Ground-state phase diagram of the hard-core lattice gas on the checkerboard lattice

The infinite checkerboard lattice consists of the integer points (x, y) with x + y odd, with metric R² = x² + y². Only symmetries that also keep the grid of points with x and y both even count. Each site has an occupation n = 0 or 1, and H = Σ V nᵢnⱼ − Σ μ nᵢ, counting each pair once, with couplings labelled by symmetry class. No two particles may form a pair of class 1, 2 or 2′.

class | R² | example | pairs per site
1 | 2 | (1,0) to (0,1) | 2
2 | 4 | (−1,0) to (1,0) | 1
2′ | 4 | (0,1) to (2,1) | 1
4 | 10 | (3,0) to (0,1) | 4
5 | 16 | (−3,0) to (1,0) | 1

Bound the ground-state energy per site, E₀, for all real V₄, V₅ and μ.

With spatial averages θ = ⟨n⟩ and P = ⟨nᵢnⱼ⟩, the energy per site is E = −μθ + 4V₄P₄ + V₅P₅. An inequality that holds in every state of a small cluster can be averaged over all the cluster's symmetry images. That makes it a linear constraint on these moments in any configuration, periodic or not. Below, a, b, c, … are the values on a cluster's sites, in order, and brackets give the classes of their pairs.

On the 4-site cluster a (0,−1), b (−3,0), c (1,0), d (0,1) [ac, ad, cd excluded; ab, bd in class 4; bc in 5], the integer N = a−b+c+d has ⟨N⟩ = 2θ and ⟨N²⟩ = 4θ − 4P₄ − 2P₅, so N(N−1) ≥ 0 gives L₁ = θ − 2P₄ − P₅ ≥ 0.
On the 8-site cluster a (0,−1), b (2,−1), c (−1,0), d (1,0), e (3,0), f (0,1), g (2,1), k (1,2), add these lines, whose means follow the arrows:
  k − (a + b + c + d + e + f + g) → −6θ
  ae + bc + cg + ef → 4P₄
  2ce → 2P₅
  ag + bf − (ck + ek) → 0, in a further class 3, with R² = 8
Over 23 allowed states the least sum is −1, so L₂ = 1 − 6θ + 4P₄ + 2P₅ ≥ 0.

These, with the obvious P₄ ≥ 0 and P₅ ≥ 0, enclose a polytope with 4 vertices. As E is linear, its least value at a vertex bounds E₀ from below.

vertex | k with Lₖ = 0 | θ | P₄ | P₅ | E
I | 1 | 0 | 0 | 0 | 0
II | 1, 2 | 1/4 | 0 | 1/4 | (V₅ − μ)/4
III | 2 | 1/6 | 0 | 0 | −μ/6
IV | 1, 2 | 1/4 | 1/8 | 0 | (2V₄ − μ)/4

Periodic structures realize these:
I: the empty lattice.
II: particles only at (0,1), with periods (2,2), (2,−2) (4-site √2×√2 cell).
III: particles only where 2x + y ≡ 1 mod 6 (6-site cell).
IV: particles only where 3x + y ≡ 1 mod 8 (8-site cell).

As all 4 are realized, the bound is always exact. A realized vertex is a ground state wherever no adjacent vertex (in brackets) is lower:
I: V₅ ≥ μ (II), μ ≤ 0 (III), 2V₄ ≥ μ (IV).
II: μ ≥ V₅ (I), μ ≥ 3V₅ (III), 2V₄ ≥ V₅ (IV).
III: μ ≥ 0 (I), 3V₅ ≥ μ (II), 6V₄ ≥ μ (IV).
IV: μ ≥ 2V₄ (I), V₅ ≥ 2V₄ (II), μ ≥ 6V₄ (III).

The last table starts from the box in which each moment has its own range, and admits the Lₖ by cluster size. It counts the region's vertices and those that a structure realizes. The searches whose results were kept took 0.06 s, with candidate clusters and inequalities already listed.

inequalities | vertices | realized | relative volume
none | 8 | 1 | 1150
up to 4 sites | 4 | 1 | 96.0
up to 8 sites | 4 | 4 | 1.00